Proving the ground-state spin of a seven-site cluster with 10 bonds as the repulsion varies

The seven sites have one orbital each, and the 10 bonds are 1–2–3–4–5, 1–5, 1–6, 1–7, 2–6, 3–6 and 3–7. The Hamiltonian is H = −t Σ hᵢⱼ + U Σ nᵢ↑nᵢ↓, where hᵢⱼ = Σσ (c†ᵢσ cⱼσ + h.c.) hops along a bond. Here t = −1, so energies are in units of |t|.

E(S) is the finite model's lowest energy with six electrons and total spin S. Which spin is lowest at each point of 3 ≤ U ≤ 8?

Lower bounds are rounded down, intervals where the spin is proved are rounded inwards, and those that contain a crossing outwards. Percentages come from the printed intervals.

The one-electron levels are −2.346, −1.618, −1, 0.278, 0.618, 1 and 3.069, so six free electrons close a shell below a gap of 1.278. Values on a grid prove nothing in between, but each E is a minimum of functions linear in U, and so is concave. It therefore lies above the chord through any two lower bounds, between their points, and below the straight line ⟨H(U)⟩ of any one trial state, whose slope is that state's number of doubly occupied sites. The lower bounds below come from verified Cholesky factorizations (the numbers of multiplets are 490 for S = 0 and 588 for S = 1; 1.1 s in all), and the lines from the lowest state at each point, rounded upwards.

U | E(0) ≥ | line above E(0) | E(1) ≥ | line above E(1) | other spins ≥
3 | −6.6587 | −9.0223 + 0.788U | −6.3405 | −8.047 + 0.5689U | −4.6400
4.98 | −5.4214 | −7.8325 + 0.4842U | −5.4195 | −7.2805 + 0.3738U | −4.1417
5 | −5.4117 | −7.8206 + 0.4819U | −5.4121 | −7.2725 + 0.3722U | −4.1378
6 | −4.9841 | −7.2534 + 0.3783U | −5.0770 | −6.8816 + 0.3008U | −3.9687
8 | −4.4032 | −5.8616 + 0.1824U | −4.5838 | −6.1882 + 0.2006U | −3.7334

The lines above E(1) from U = 6 and 8 meet at U ≈ 6.9202, at a height of −4.8000. The nearest rival chord, under E(0), is at −4.7168 there and clears both ends too, so S = 1 on that whole interval. The points were chosen one at a time, each near the middle of a long stretch that was still open. Using every interval's chords and the lines from its two ends, they decide this much:

point added | proved | share of the range left open
3 and 8 | S = 0 on (3, 3.72); S = 1 on (7.29, 8) | 71%
6 | S = 0 on (3, 3.86); S = 1 on (5.64, 8) | 36%
5 | S = 0 on (3, 4.94); S = 1 on (5.01, 8) | 1.4%
4.98 | S = 0 on (3, 4.994); S = 1 on (5.004, 8) | 0.20%

The singlet and the triplet cross somewhere in 4.994 ≤ U ≤ 5.004. At U = 5 their lines' slopes are 0.4819 and 0.3722, so raising U favours the triplet.